Exactly solvable pieces for the SU(4) Heisenberg model on the trellis lattice, J = (1, 1/4, 1)

SU(4) spins, each with four colours, sit on the infinite trellis lattice (3³.4²). Its 2D cell has two sites (A1, A2), and A1(1,0) is A1 shifted by (1,0) cells. Each cell's five bonds form three symmetry classes:
class 1, J₁ = 1: A1–A1(1,0), A2–A2(1,0) (making chains)
class 2, J₂ = 1/4: A1–A2, A1–A2(1,0) (making chains)
class 3, J₃ = 1: A1–A2(0,1) (making dimers)
H = Σ J Pᵢⱼ counts each bond once, and Pᵢⱼ swaps two sites' colours. Bound the ground-state energy per site, e.

Decimal bounds are rounded outwards (lower ones down, upper ones up). Gaps and percentages come from the printed numbers.

Let pₖ be the mean of ⟨P⟩ over class k. The classes have 1, 1 and 1/2 bonds per site, so e = p₁ + (1/4)p₂ + (1/2)p₃. An operator inequality on a small piece, averaged over its symmetry copies, constrains p₁, p₂ and p₃ in any state. Minimizing e under such constraints gives a lower bound. A piece's sites are numbered as listed. The sum C of all swaps within a set equals Σ (column − row) over the boxes of its Young diagram, which has at most four rows, and subsets' diagrams combine by the Littlewood–Richardson rule. Diagrams are given by row lengths, in the order of the C terms.

Single bonds allow −1 ≤ p₁, p₂, p₃ ≤ 1, so e ≥ −7/4, with the optimum p = (−1, −1, −1).

Stars.
(a) On the four-arm star {A1, A2, A1(1,0), A1(−1,0), A2(0,1)}, P₁₂+P₁₃+P₁₄+P₁₅ = C(1…5) − C(2…5) has minimum −3, at [2,1³] [2,1,1] (C = −5, −2), and next −2, for example at [2,2,1] [2,2] (C = −2, 0). Its bonds 1–3, 1–4 (class 1), 1–2 (class 2) and 1–5 (class 3) give 2p₁ + p₂ + p₃ ≥ −3, which the last optimum's −4 violates.
By p₁ ≥ −1, p₃ ≥ −1 and (a), e = (1/2)p₁ + (1/4)p₃ + (1/4)(2p₁ + p₂ + p₃) ≥ −1/2 − 1/4 − 3/4 = −3/2, now at p = (−1, 0, −1).

Simplices gain nothing, as p = (−1, 0, −1) still satisfies the one inequality kept for these pieces: p₁ + 2p₂ ≥ −3, from equal weights on the triangle {A1, A2, A2(1,0)}.

Complete multipartite pieces gain nothing, as p = (−1, 0, −1) still satisfies both inequalities kept for these pieces: 2p₁ + 2p₂ ≥ −4, from equal weights on the square {A1, A2, A1(−1,0), A2(1,0)} (opposite corners first); and 2p₁ + 2p₃ ≥ −4, from equal weights on the square {A1, A2(1,1), A1(1,0), A2(0,1)} (opposite corners first).

Pieces with weighted inner bonds gain nothing, as p = (−1, 0, −1) still satisfies all 27 inequalities kept for these pieces, which aren't listed here.

Trial states give upper bounds.
A group of n sites, antisymmetrized in n colours, has P = −1 inside. Between groups of n and m sites with s colours in common, ⟨P⟩ = s/(nm).
Colour {A1, A1(−1,0)} with 1,2, {A2, A2(1,0)} with 3,4, {A1(0,1), A1(1,1)} with 3,4 and {A2(0,2), A2(1,2)} with 1,2, and repeat by (3,1) and (1,−1). Then p₁ = (4 × (−1) + 4 × 0)/8 = −1/2, p₂ = (6 × 0 + 2 × 1/2)/8 = 1/8 and p₃ = 0, so e ≤ −15/32 = −0.46875.
Colour {A1, A1(−1,0), A2(0,1), A2(−1,1)} with 1,2,3,4, and repeat by (2,0) and (1,−1). Then p₁ = (2 × (−1) + 2 × 1/4)/4 = −3/8, p₂ = 1/4 and p₃ = −1, so e ≤ −13/16 = −0.8125.
Random colours have e = 7/16, and the second state gains 5/4 on that.

Each row keeps the pieces above it, except in the last column. Gaps run from the exact fractions above to the −13/16 of the second state, relative to that gain.
pieces added | inequalities kept for these pieces (the strongest for each left side) | e ≥ | gap | e ≥ from these and single bonds
single bonds | 6 | −1.7500 | 75% | −1.7500
stars | 13 | −1.5000 | 55% | −1.5000
simplices | 1 | −1.5000 | 55% | −1.7500
complete multipartite pieces | 2 | −1.5000 | 55% | −1.7500
pieces with weighted inner bonds | 27 | −1.5000 | 55% | −1.7500
Of the inequalities kept in all rows together, 39 aren't printed above, as no bound in the table needs them.

So −1.5000 ≤ e ≤ −0.8125. The second state leaves slack 5/8 in p₁ ≥ −1, 0 in p₃ ≥ −1 and 3/2 in (a). Multiplied by 1/2, 1/4 and 1/4, that is 45%, 0% and 55% of the gap of 11/16. With e ≤ −13/16, single bonds and the lettered inequalities force p₁ ≤ −0.062; p₃ ≤ 0.875. Separable pairs have p₁ ≥ 0, so there are entangled bonds in class 1.

Varying J₃ alone also uses:
  2p₁ + 2p₂ ≥ −3, from equal weights on the four-arm star {A1, A2, A1(1,0), A1(−1,0), A2(1,0)}
  2p₁ + 2p₂ + p₃ ≥ −3, from equal weights on the five-arm star {A1, A2, A1(1,0), A1(−1,0), A2(1,0), A2(0,1)}
The bound is then a broken line:
J₃ | optimal p | e ≥
0 to 1/4 | (−1, −1/2, 0) | −9/8
1/4 to 2 | (−1, 0, −1) | −1 − (1/2)J₃